The mixture A₂₀B₆ in a one-dimensional trap, with Gaussian forces

20 bosons A of mass 1 and six bosons B of mass 1 move in ℝ, each with p²/2m + ½mx² (ħ = ω = 1). A pair at distance r has V = 0.2 exp(−r²) for AA, V = 0.2 exp(−r²) for AB and V = −0.2 exp(−r²) for BB. E is the ground-state energy.

Bounds, including those on the pairs' levels, are rounded outwards (lower ones down, upper ones up). The gap and percentages come from the printed numbers.

The total mass is 20 + 6 = 26. Post's identity makes H − 1/2 a sum of pair terms ½wp² + ½kr² + V, with k = mm′/26 and w = (m + m′)²/(26mm′). Bazley's projection certifies their levels.
pair | number | k | w | √(wk) | first order | level ≥
AA | 190 | 1/26 | 2/13 | 0.07692 | 0.0385 + 0.1155 | 0.1247
AB | 120 | 1/26 | 2/13 | 0.07692 | 0.0385 + 0.1155 | 0.1247
BB | 15 | 1/26 | 2/13 | 0.07692 | 0.0385 − 0.1155 | −0.0946
So E ≥ 0.5 + 190 × 0.1247 + 120 × 0.1247 − 15 × 0.0946 = 37.7380.

The internal kinetic energy of A₂₀ and B₆ can be reshared, since any normalized mix of pᵢ − P/N, pⱼ − P′/N′ and two species' relative momentum is conjugate to r, with P and P′ their total momenta. A share s from N bosons of total mass M gives like pairs w = 4s/M, and n unlike pairs √w = Σ√(s(N − 1)²/Mn) + √((M + M′)²/26MM′n). A gives 0.75 (was 10/13) to AA and 0.25 (was 3/13) to AB; B gives 0.47 (was 10/13) to AB and 0.53 (was 3/13) to BB (0.16 s to optimize).
pair | w, rounded down | √(wk) | first order | level ≥
AA | 0.75 × 1/5 ≥ 0.15000 | 0.07596 | 0.0380 + 0.1160 | 0.1243
AB | [√(0.25 × 361/2400) + √(0.47 × 5/144) + √(13/7200)]² ≥ 0.13261 | 0.07142 | 0.0357 + 0.1183 | 0.1222
BB | 0.53 × 2/3 ≥ 0.35333 | 0.1166 | 0.0583 − 0.0996 | −0.0550
Now E ≥ 0.5 + 190 × 0.1243 + 120 × 0.1222 − 15 × 0.0550 = 37.9560.

From above take exp(−½Σar²), with a = 0.0185 for AA, 0.0105 for AB and 0.101 for BB. A pair has ⟨r²⟩ = (1/2)R and ⟨exp(−r²)⟩ = (1 + R)^(−1/2), where R is its resistance in a network of conductances a. Modes within A have stiffness 20 × 0.0185 + 6 × 0.0105 = 0.433 and within B have stiffness 20 × 0.0105 + 6 × 0.101 = 0.816. Energies are rounded up.
pair | R | (1/4)a(1/m + 1/m′) | (1/4)kR | ⟨V⟩ | all such pairs
AA | 2/0.433 ≈ 4.619 | 0.00925 | 0.04442 | 0.08438 | 26.22950
AB | (19/20)/0.433 + (5/6)/0.816 + 1/1.260 ≈ 4.009 | 0.00525 | 0.03855 | 0.08937 | 15.98040
BB | 2/0.816 ≈ 2.451 | 0.05050 | 0.02357 | −0.10766 | −0.50385
With the centre of mass, E ≤ 42.2061.

So 37.9560 ≤ E ≤ 42.2061. The gap 4.2501 is 15% of the trial state's Σ|⟨V⟩| = 28.4, and resharing closed 5% of Post's. Gaussians of the unrounded widths overshoot the reshared levels by totals of 2.3976 for AA, 1.6788 for AB and 0.1042 for BB, leaving 0.0695 for the trial state's extra kinetic energy and rounding. Repulsion wins, as E is above the free 13.

Changing only AB gives:
V for AB | A's share to AB | Post | reshared | upper
−0.2 exp(−r²) | 0.51 | 11.422 | 12.244 | 17.423
0.1 exp(−r²) | 0.15 | 33.502 | 33.880 | 36.592
0.4 exp(−r²) | 0.42 | 41.986 | 42.348 | 51.828